CH₂⁷⁺ as an isosceles triangle with an apex of 40°, lowest π state: a lower bound from the local energy, built term by term

An electron moves around these fixed nuclei, with positions (x, y, z) in bohr:
  1: charge 6 at (−0.01, 0, 0)
  2: charge 1 at (1.49, 0.55, 0)
  3: charge 1 at (1.49, −0.55, 0)
E is the lowest level that is odd in z. In atomic units, without the constant repulsion between the nuclei, H = −∇²/2 + V, where V is the sum over the nuclei of −(charge)/(distance from the nucleus). The lowest such state is χ = z times a positive function, as it has no nodes beyond those that its symmetry forces. Since ∇²χ = 0, ∇²(χf) = χΔf, where Δf = ∇²f + 2∇χ·∇f/χ.
A variational calculation with many Gaussians gives E ≈ −5.692 (computed). The task is to prove a lower bound without a basis set.

Terms that are alike share a coefficient, and are written as sums:
  Σ is over all the nuclei
  Σ_A is over nucleus 1
  Σ_B is over nuclei 2 and 3
  Σ_L is over the pairs (1, 2) and (1, 3), 1.6 apart
  Σ_T is over the triple (1, 2, 3)
Inside a sum, a, b and d are the electron's distances from the first, second and third nucleus. So |∇a| = 1 and Δa = 4/a, and c = ∇a·∇b is the cosine of the angle between the directions to the two nuclei. Also r² = x² + y² + z².

The local energy of φ = χ exp(−S) is
  W = Hφ/φ = V + ΔS/2 − |∇S|²/2.
For any state ψ of this symmetry, integration by parts gives ⟨ψ|H − W|ψ⟩ = ∫|∇ψ − ψ∇φ/φ|²/2 ≥ 0, so E ≥ inf W (Barta's inequality). Here S must be finite inside the region. It may have cusps, but no kink across a surface, which would add a delta function to W. W is concave in the coefficients of S, so optimizing them is a convex problem with one constraint for each configuration, and only a few constraints are active. Adding a multiple of f to S changes W at the rate Δf/2 − ∇S·∇f. It can raise the best bound by at most its coefficient times the sum of these rates, weighted by the active constraints' Lagrange multipliers. Limits are for ε → 0⁺. Where W diverges, the constraint is that its leading coefficient is not negative, and the rates are those of that coefficient. The rates use the printed coefficients. Multipliers and optimized values are only computed. The multipliers add up to 1, apart from those where W diverges, and negligible ones are left out. “Proved” means that W ≥ the bound was verified for all configurations by interval arithmetic on boxes, with 1/r as a coordinate far away, and with each pole bounded through its coefficient. Proved bounds are rounded down, and the gaps and their percentages come from the bounds and E as printed.

Start with S = α Σ_A(a) + β Σ_B(a), a product of orbitals on all the nuclei. W's poles at the nuclei must not be negative, so α ≥ 3 and β ≥ 1/2. But far away all the ∇a are parallel, so |∇S|² tends to at least 16, and the best bound is only −8. S needs each cusp only near its own nucleus.

Each new term comes from a scan of simple ones, with additive constants sized from the variational calculation. Every candidate in turn is added, with all the coefficients roughly optimized, and one is picked by how close its bound comes to the computed E, with a penalty for a long formula. The other candidates shown are sampled afterwards, favouring those that gain, but leaving out any that beat it or nearly tie. Pairs of the candidates shown are tried too, though some may be skipped. A pair is kept only if it looks clearly better than those tried that include the term picked and have no tiny coefficient. The search also tries dropping a term that it added earlier, or changing any additive constant in it. These tries are reported only when they are adopted.

Round 1. About 190 candidates are tried for a term γf, including these:
  f = ln(5 Σ_A(exp(−1.5a)) + Σ_B(exp(−1.5a))).
  f = ln(0.03 Σ_A(exp(−1.5a)) + Σ_B(exp(−1.5a))).
  f = Σ_T(abd/(a + b + d)²).
  f = Σ_B(√(1 + a²)), Δf = Σ_B(5/√(1 + a²) − a²/((1 + a²)√(1 + a²))).
  f = 1/Σ(1/(3 + a)), for which, with m for the sum, ∇m = Σ((−1/(3 + a)²)∇a), Δm = Σ(2/(3 + a)³ − 4/(a(3 + a)²)) and Δf = 2|∇m|²/m³ − Δm/m².
  f = (x³ − 3xy²)/(0.5 + r²)³, Δf = −66x³/(0.5 + r²)⁴ + 198xy²/(0.5 + r²)⁴ + 48r²x³/(0.5 + r²)⁵ − 144r²xy²/(0.5 + r²)⁵.
  f = 1/Σ(a), for which, with m for the sum, ∇m = Σ((1)∇a), Δm = Σ(4/a) and Δf = 2|∇m|²/m³ − Δm/m².
With all the coefficients optimized again:
  f | best γ | bound
  ln(5 Σ_A(exp(−1.5a)) + Σ_B(exp(−1.5a))) | −0.66 | −5.75
  ln(0.03 Σ_A(exp(−1.5a)) + Σ_B(exp(−1.5a))) | −0.41 | −6.91
  Σ_T(abd/(a + b + d)²) | 4.1 | −5.99
  Σ_B(√(1 + a²)) | −0.13 | −7.33
  1/Σ(1/(3 + a)) | 6.3 | −5.86
  (x³ − 3xy²)/(0.5 + r²)³ | no gain (meaning under about 1% of what is left to gain)
  1/Σ(a) | −0.77 | −7.58
Keep ln(5 Σ_A(exp(−1.5a)) + Σ_B(exp(−1.5a))), so that S = α Σ_A(a) + β Σ_B(a) + γ ln(5 Σ_A(exp(−1.5a)) + Σ_B(exp(−1.5a))).
With γ = −0.7, β = 0.06 and α = 2.023, E ≥ −5.757 is proved, which leaves a gap of 0.065 to the computed E.
At the optimum, the active constraints are:
  (1) (0.4, 0, 0.8), 0.90 from nucleus 1: multiplier 0.73
  (2) (−0.4, 0, 0), 0.39 from nucleus 1: multiplier 0.27

Round 2. About 190 candidates are tried for a term δf, including these:
  f = x/(0.5 + r²)², Δf = 24r²x/(0.5 + r²)⁴ − 28x/(0.5 + r²)³.
  f = ln(Σ(a)), for which, with m for the sum, ∇m = Σ((1)∇a), Δm = Σ(4/a) and Δf = Δm/m − |∇m|²/m².
  f = Σ_B(ln(0.5 + a)), Δf = Σ_B(4/(a(0.5 + a)) − 1/(0.5 + a)²).
  f = z²/(0.1 + r²), Δf = 6/(0.1 + r²) − 18z²/(0.1 + r²)² + 8r²z²/(0.1 + r²)³.
With all the coefficients optimized again:
  f | rates at (1), (2) | weighted sum | best δ | bound
  x/(0.5 + r²)² | 0.058, 16 | 4.4 | 0.013 | −5.728
  ln(Σ(a)) | 0.0049, −0.72 | −0.19 | −0.13 | −5.737
  Σ_B(ln(0.5 + a)) | 0.46, −1.8 | −0.15 | −0.086 | −5.749
  z²/(0.1 + r²) | −1.7, 12 | 2.0 | 0.0028 | −5.750
Keep x/(0.5 + r²)², so that S = α Σ_A(a) + β Σ_B(a) + γ ln(5 Σ_A(exp(−1.5a)) + Σ_B(exp(−1.5a))) + δx/(0.5 + r²)².
With δ = 0.01, γ = −0.6, β = 0.07 and α = 2.14, E ≥ −5.729 is proved, which leaves a gap of 0.037.
At the optimum, the active constraints are:
  (1) (0.03, 0, 0.64), 0.64 from nucleus 1: multiplier 0.916
  (2) (2.1, 0, 0), 0.82 from nuclei 2 and 3: multiplier 0.05
  (3) (−0.7, 0, 0), 0.69 from nucleus 1: multiplier 0.03
  (4) (0.2, 0, 0.3), 0.37 from nucleus 1: multiplier 0.004

Round 3. About 180 candidates are tried for a term ηf, including these:
  f = Σ_L(ln(0.1 + (a − b)²)), Δf = Σ_L(8(a − b)/(a(0.1 + (a − b)²)) − 8(a − b)/(b(0.1 + (a − b)²)) + 4(1 − c)/(0.1 + (a − b)²) + 8(a − b)²(c − 1)/(0.1 + (a − b)²)²).
  f = Σ_L(ln(0.5 + (a − b)²)), Δf = Σ_L(8(a − b)/(a(0.5 + (a − b)²)) − 8(a − b)/(b(0.5 + (a − b)²)) + 4(1 − c)/(0.5 + (a − b)²) + 8(a − b)²(c − 1)/(0.5 + (a − b)²)²).
  f = 1/(0.5 + r²), Δf = 8r²/(0.5 + r²)³ − 10/(0.5 + r²)².
  f = ln(Σ(exp(−2.5a))), for which, with m for the sum, ∇m = Σ((−2.5 exp(−2.5a))∇a), Δm = Σ((6.25 − 10/a) exp(−2.5a)) and Δf = Δm/m − |∇m|²/m².
With all the coefficients optimized again:
  f | rates at (1), (2), (3), (4) | weighted sum | best η | bound
  Σ_L(ln(0.1 + (a − b)²)) | −2.0, −7.1, −4.7, −4.7 | −2.3 | −0.0013 | −5.725
  Σ_L(ln(0.5 + (a − b)²)) | −0.72, −5.6, −4.1, −2.1 | −1.1 | −0.0037 | −5.724
  1/(0.5 + r²) | 0.84, 0.46, 1.5, −5.2 | 0.82 | 0.011 | −5.721
  ln(Σ(exp(−2.5a))) | 0.29, 0.92, 0.91, −5.4 | 0.32 | 0.038 | −5.720
Keep ln(Σ(exp(−2.5a))), so that S = α Σ_A(a) + β Σ_B(a) + γ ln(5 Σ_A(exp(−1.5a)) + Σ_B(exp(−1.5a))) + δx/(0.5 + r²)² + η ln(Σ(exp(−2.5a))).
With η = 0.04, δ = 0.013, γ = −0.68, β = 0.0702 and α = 2.116, E ≥ −5.721 is proved, which leaves a gap of 0.029.
At the optimum, the active constraints are:
  (1) (−0.04, 0, 0.61), 0.61 from nucleus 1: multiplier 0.54
  (2) (0.7, 0, 0.85), 1.1 from nucleus 1: multiplier 0.24
  (3) (−0.7, 0, 0), 0.69 from nucleus 1: multiplier 0.13
  (4) (0.18, 0, 0.31), 0.36 from nucleus 1: multiplier 0.08
  (5) (2.1, 0, 0), 0.82 from nuclei 2 and 3: multiplier 0.01

Round 4. Try other constants in the term x/(0.5 + r²)², written as x/(k + r²)²:
  k = 0.1: −5.7393
  k = 0.2: −5.7337
  k = 1: −5.7155
  k = 3: −5.7302
Keep k = 1, so that S = α Σ_A(a) + β Σ_B(a) + γ ln(5 Σ_A(exp(−1.5a)) + Σ_B(exp(−1.5a))) + δx/(1 + r²)² + η ln(Σ(exp(−2.5a))).
With η = 0.06, δ = 0.07, γ = −0.72, β = 0.0819 and α = 2.1045, E ≥ −5.717 is proved, which leaves a gap of 0.025.
At the optimum, the active constraints are:
  (1) (0.09, 0, 0.67), 0.68 from nucleus 1: multiplier 0.666
  (2) (0.76, 0.24, 0.92), 1.2 from nuclei 1 and 2: multiplier 0.21
  (3) (−0.94, 0, 0), 0.93 from nucleus 1: multiplier 0.11
  (4) (−0.07, 0, 0), 0.060 from nucleus 1: multiplier 0.01
  (5) (2.2, 0, 0), 0.90 from nuclei 2 and 3: multiplier 0.004

Round 5. About 170 candidates are tried for a term ζf, including these:
  f = y²/(0.5 + r²)², Δf = 2/(0.5 + r²)² − 36y²/(0.5 + r²)³ + 24r²y²/(0.5 + r²)⁴.
  f = Σ_L(a/(2 + b)), Δf = Σ_L(4/(a(2 + b)) − 4a/(b(2 + b)²) − 2c/(2 + b)² + 2a/(2 + b)³).
  f = Σ_L(ln(0.1 + ab)), Δf = Σ_L(4a/(b(0.1 + ab)) + 4b/(a(0.1 + ab)) + 2c/(0.1 + ab) − a²/(0.1 + ab)² − b²/(0.1 + ab)² − 2abc/(0.1 + ab)²).
  f = ln(5 Σ_A(exp(−4a)) + Σ_B(exp(−4a))).
The rates are left out, because not all their weighted sums are reliable.
With all the coefficients optimized again:
  f | best ζ | bound
  y²/(0.5 + r²)² | 0.0014 | −5.7144
  Σ_L(a/(2 + b)) | −0.20 | −5.7099
  Σ_L(ln(0.1 + ab)) | 0.00050 | −5.7147
  ln(5 Σ_A(exp(−4a)) + Σ_B(exp(−4a))) | 0.0042 | −5.7152
Keep Σ_L(a/(2 + b)), so that S = α Σ_A(a) + β Σ_B(a) + γ ln(5 Σ_A(exp(−1.5a)) + Σ_B(exp(−1.5a))) + δx/(1 + r²)² + η ln(Σ(exp(−2.5a))) + ζ Σ_L(a/(2 + b)).
With ζ = −0.2, η = 0.07, δ = 0.04, γ = −0.77, β = 0.066 and α = 2.1673, E ≥ −5.7102 is proved, which leaves a gap of 0.018.
At the optimum, the active constraints are:
  (1) (0.06, 0, 0.62), 0.62 from nucleus 1: multiplier 0.71
  (2) (0.67, 0.64, 1.04), 1.3 from nucleus 2: multiplier 0.24
  (3) (3, 0, 0), 1.6 from nuclei 2 and 3: multiplier 0.04
  (4) (−0.08, 0, 0), 0.070 from nucleus 1: multiplier 0.01

Round 6. About 170 candidates are tried for a term κf, including these:
  f = ln(0.1 Σ_A(exp(−1.5a)) + Σ_B(exp(−1.5a))).
  f = ln(0.1 Σ_A(exp(−3a)) + Σ_B(exp(−3a))).
  f = (x³ − 3xy²)/(0.1 + r²)³, Δf = −66x³/(0.1 + r²)⁴ + 198xy²/(0.1 + r²)⁴ + 48r²x³/(0.1 + r²)⁵ − 144r²xy²/(0.1 + r²)⁵.
  f = ln(Σ(a)).
  f = ln(0.03 Σ_A(exp(−1.5a)) + Σ_B(exp(−1.5a))).
One more from the sample is left out, because its weighted sum of rates is unreliable.
With all the coefficients optimized again:
  f | rates at (1), (2), (3), (4) | weighted sum | best κ | bound
  ln(0.1 Σ_A(exp(−1.5a)) + Σ_B(exp(−1.5a))) | 0.020, 0.34, 2.8, −12 | 0.088 | 0.0086 | −5.7096
  ln(0.1 Σ_A(exp(−3a)) + Σ_B(exp(−3a))) | 1.2, 0.62, 5.8, −65 | 0.58 | 0.0026 | −5.7094
  (x³ − 3xy²)/(0.1 + r²)³ | −0.025, −0.034, 0.076, 170 | 1.7 | no gain
  ln(Σ(a)) | −0.029, −0.58, −1.1, 6.1 | −0.14 | −0.062 | −5.7032
  ln(0.03 Σ_A(exp(−1.5a)) + Σ_B(exp(−1.5a))) | −0.11, 0.21, 2.8, −3.0 | 0.054 | 0.011 | −5.7095
Keep ln(Σ(a)), so that S = α Σ_A(a) + β Σ_B(a) + γ ln(5 Σ_A(exp(−1.5a)) + Σ_B(exp(−1.5a))) + δx/(1 + r²)² + η ln(Σ(exp(−2.5a))) + ζ Σ_L(a/(2 + b)) + κ ln(Σ(a)).
With κ = −0.062, ζ = −0.21, η = 0.07, δ = 0.014, γ = −0.817, β = 0.0703 and α = 2.126, E ≥ −5.7038 is proved, which leaves a gap of 0.012.

In all, S = 2.126 Σ_A(a) + 0.0703 Σ_B(a) − 0.817 ln(5 Σ_A(exp(−1.5a)) + Σ_B(exp(−1.5a))) + 0.014x/(1 + r²)² + 0.07 ln(Σ(exp(−2.5a))) − 0.21 Σ_L(a/(2 + b)) − 0.062 ln(Σ(a))
gives E ≥ −5.7038. The gap is 0.21% of the binding energy, −E.